Entropy of a four-colour plaquette model on the square lattice

Each site of the infinite square lattice has one of the colours a, b, c, d. Counting the distinct colours in it, each 2×2 block has Boltzmann weight 1 with one colour, three colours or four colours; and is otherwise forbidden. Bound κ = lim Z^(1/N), where Z sums these weights on a rectangle of N sites with free boundaries. The entropy per site is ln κ.

Bounds are rounded outwards (lower ones down, upper ones up). Gaps and percentages come from the printed numbers.

Let λₙ and μₙ be the growth factors of Z per row on an open strip and on a cylinder, with rows of n sites. Building Z column by column instead uses a matrix S that is symmetric, because the weights are mirror symmetric. Rayleigh's principle for S, with half of a strip as trial vector, gives κ^(n−m) ≥ λₙ/λₘ for odd m < n, and tr Sⁿ gives κⁿ ≤ μₙ for even n (Calkin–Wilf).

Each growth factor is the top eigenvalue of a transfer matrix T. Rows equivalent under spatial symmetry or any permutation of the states form one class. Entry (i, j) sums the weights of all rows of class j that can follow one of class i. Rows that are forbidden, or that nothing can follow, are left out.

Strip of 1, on a alone: λ₁ = 4.
Strip of 2, on aa, ab: T = [1 6; 2 10], so λ₂ = (11 + √129)/2 ≈ 11.179. Closing it changes nothing, so μ₂ = λ₂.
Strip of 3, on aaa, aab, aba, abc: T = [1 0 6 6; 0 6 6 10; 2 12 10 16; 1 10 8 17] maps (14, 22, 38, 35) to (452, 710, 1232, 1133), so 710/22 ≤ λ₃ ≤ 1232/38. Numerically, λ₃ ≈ 32.366.
Cylinder of 3, on aaa, aab, abc: T = [1 0 6; 0 10 8; 1 12 14] has the characteristic factor x³ − 25x² + 62x + 16, so μ₃ ≈ 22.171.
Strip of 4, on aaaa, aaab, aaba, aabb, aabc, abab, abac, abba, abbc, abca, abcd: T = [1 0 0 0 0 6 12 0 0 6 0; 0 2 4 0 4 6 16 0 0 6 4; 0 4 6 2 8 6 20 4 8 8 6; 0 0 4 0 4 2 12 2 6 4 6; 0 2 4 1 9 4 18 3 7 8 10; 2 12 12 2 16 10 32 6 12 12 12; 1 8 10 3 18 8 30 5 10 14 13; 0 0 8 2 12 6 20 2 2 8 8; 0 0 8 3 14 6 20 1 3 9 8; 1 6 8 2 16 6 28 4 9 14 14; 0 4 6 3 20 6 26 4 8 14 17] maps (6, 9, 14, 8, 13, 24, 23, 14, 14, 21, 21) to (552, 848, 1306, 754, 1227, 2244, 2135, 1280, 1335, 1954, 1965), so 1280/14 ≤ λ₄ ≤ 1335/14. Numerically, λ₄ ≈ 93.384.
Cylinder of 4, on aaaa, aaab, aabb, aabc, abab, abac, abcd: T = [1 0 0 0 6 12 0; 0 6 0 8 6 16 2; 0 0 2 12 2 12 4; 0 4 3 19 4 16 8; 2 24 4 32 10 32 8; 1 16 6 32 8 27 10; 0 4 4 32 4 20 17] maps (12, 20, 16, 26, 51, 46, 38) to (870, 1446, 1150, 1866, 3686, 3290, 2746), so 3290/46 ≤ μ₄ ≤ 870/12. Numerically, μ₄ ≈ 71.844.

Each eigenvalue lies between a Rayleigh quotient and the largest ratio (Tv)ᵢ/vᵢ of a positive vector (Collatz–Wielandt), and what follows uses those enclosures unrounded, or the exact values. The table takes the best m, and gives the least gap so far in ln κ over the entropy, Δ ≈ 1.06 per site. The time at n = 5 includes finding μ₅.
n | m | κ ≥ | κ ≤ | gap/Δ | time
2 | 1 | 2.7947 | 3.3435 | 17% | <0.01 s
3 | 1 | 2.8445 | – | 15% | <0.01 s
4 | 3 | 2.8852 | 2.9114 | 0.85% | <0.01 s
5 | 3 | 2.8858 | – | 0.83% | 0.02 s
6 | 5 | 2.8862 | 2.8886 | 0.078% | 0.07 s
7 | 5 | 2.8862 | – | 0.078% | 0.08 s
8 | 7 | 2.88623 | 2.88651 | 0.0092% | 1 s
9 | 7 | 2.88623 | – | 0.0092% | 2 s

Parity matters here: λ₃/λ₂ = 2.8952 exceeds κ and μ₃^(1/3) = 2.809 is below κ.

Altogether 2.88623 ≤ κ ≤ 2.88651, so 1.059951 ≤ ln κ ≤ 1.060049. Averaging each interaction independently, like Pauling, gives κ ≈ 4 × 43/64 = 2.6875, whose logarithm lies 6.7% of Δ below the lower bound.